Proving the ground-state spin of a square-planar d⁵ complex as the hopping varies

The cluster has seven orbitals and nine electrons, with model parameters in eV:
- ion A: orbitals xz, yz, xy, z² and x²−y² at ε = −14.2, with x²−y² raised by 0.5; U = 4, J = 0.6
- ligand L: orbitals z² and x²−y² at ε = 0; no interaction
Each atom has Σ εᵢnᵢ + U Σ nᵢ↑nᵢ↓, plus Kanamori's (U − 5J/2)nᵢnⱼ − 2J Sᵢ·Sⱼ + J(c†ᵢ↑c†ᵢ↓cⱼ↓cⱼ↑ + h.c.) for each pair of its orbitals. The hopping −t Σσ (c†ᵢσ cⱼσ + h.c.) has t = 1.5 for A(z²)–L(z²); t = 2.55 for A(x²−y²)–L(x²−y²). Ligand orbitals are named after the d orbitals whose symmetry they share.

Let H(λ) be this Hamiltonian with every hopping multiplied by λ. E(S) is the finite model's lowest energy with nine electrons and total spin S. Which spin is lowest at each point of 0.4 ≤ λ ≤ 2?

Lower bounds are rounded down, intervals where the spin is proved are rounded inwards, and those that contain a crossing outwards. Percentages come from the printed intervals.

Values on a grid prove nothing in between, but each E is a minimum of functions linear in λ, and so is concave. It therefore lies above the chord through any two lower bounds, between their points, and below the straight line ⟨H(λ)⟩ of any one trial state, whose slope is that state's hopping energy per unit λ. The lower bounds below come from verified Cholesky factorizations (the numbers of multiplets are 490 for S = 1/2, 224 for S = 3/2 and 21 for S = 5/2; 0.5 s in all), and the lines from the lowest state at each point, rounded upwards.

λ | E(1/2) ≥ | line above E(1/2) | E(3/2) ≥ | line above E(3/2) | E(5/2) ≥ | line above E(5/2)
0.4 | −46.9528 | −44.5101 − 6.1065λ | −48.4921 | −46.739 − 4.3823λ | −49.2504 | −48.0694 − 2.952λ
0.8 | −49.6208 | −43.9769 − 7.0546λ | −50.5624 | −46.0173 − 5.6813λ | −50.5720 | −47.7402 − 3.5396λ
1.5 | −54.7825 | −43.3945 − 7.5919λ | −54.7777 | −45.4294 − 6.2321λ | −53.1765 | −47.4193 − 3.838λ
2 | −58.6226 | −43.1173 − 7.7525λ | −57.9310 | −45.199 − 6.3659λ | −55.1172 | −47.2847 − 3.9162λ

The lines above E(1/2) from λ = 1.5 and 2 meet at λ ≈ 1.72603, at a height of −56.4983. The nearest rival chord, under E(3/2), is at −56.2032 there and clears both ends too, so S = 1/2 on that whole interval. Between λ = 0.8 and 1.5, the chord under E(3/2) minus the line −47.7402 − 3.5396λ above E(5/2) goes from 0.00948 to −1.7281, which gives S = 5/2 from 0.8 up to 0.8038. Between λ = 2 and 1.5, the chord under E(3/2) minus the line −43.1173 − 7.7525λ above E(1/2) goes from 0.6913 to −0.03165, which gives S = 1/2 from 2 down to 1.522. The points were chosen one at a time, each near the middle of a long stretch that was still open. Using every interval's chords and the lines from its two ends, they decide this much:

point added | proved | share of the range left open
0.4 and 2 | S = 5/2 on (0.4, 0.65); S = 3/2 on (0.96, 1.25); S = 1/2 on (1.63, 2) | 43%
1.5 | S = 5/2 on (0.4, 0.67); S = 3/2 on (0.9, 1.49); S = 1/2 on (1.5, 2) | 15%
0.8 | S = 5/2 on (0.4, 0.8038); S = 3/2 on (0.805, 1.4956); S = 1/2 on (1.4971, 2) | 0.17%

The sextet and the quartet cross somewhere in 0.8038 ≤ λ ≤ 0.8050. At λ = 0.8 their lines' slopes are −3.5396 and −5.6813, so raising λ favours the quartet. The quartet and the doublet cross somewhere in 1.4956 ≤ λ ≤ 1.4971. At λ = 1.5 their lines' slopes are −6.2321 and −7.5919, so raising λ favours the doublet.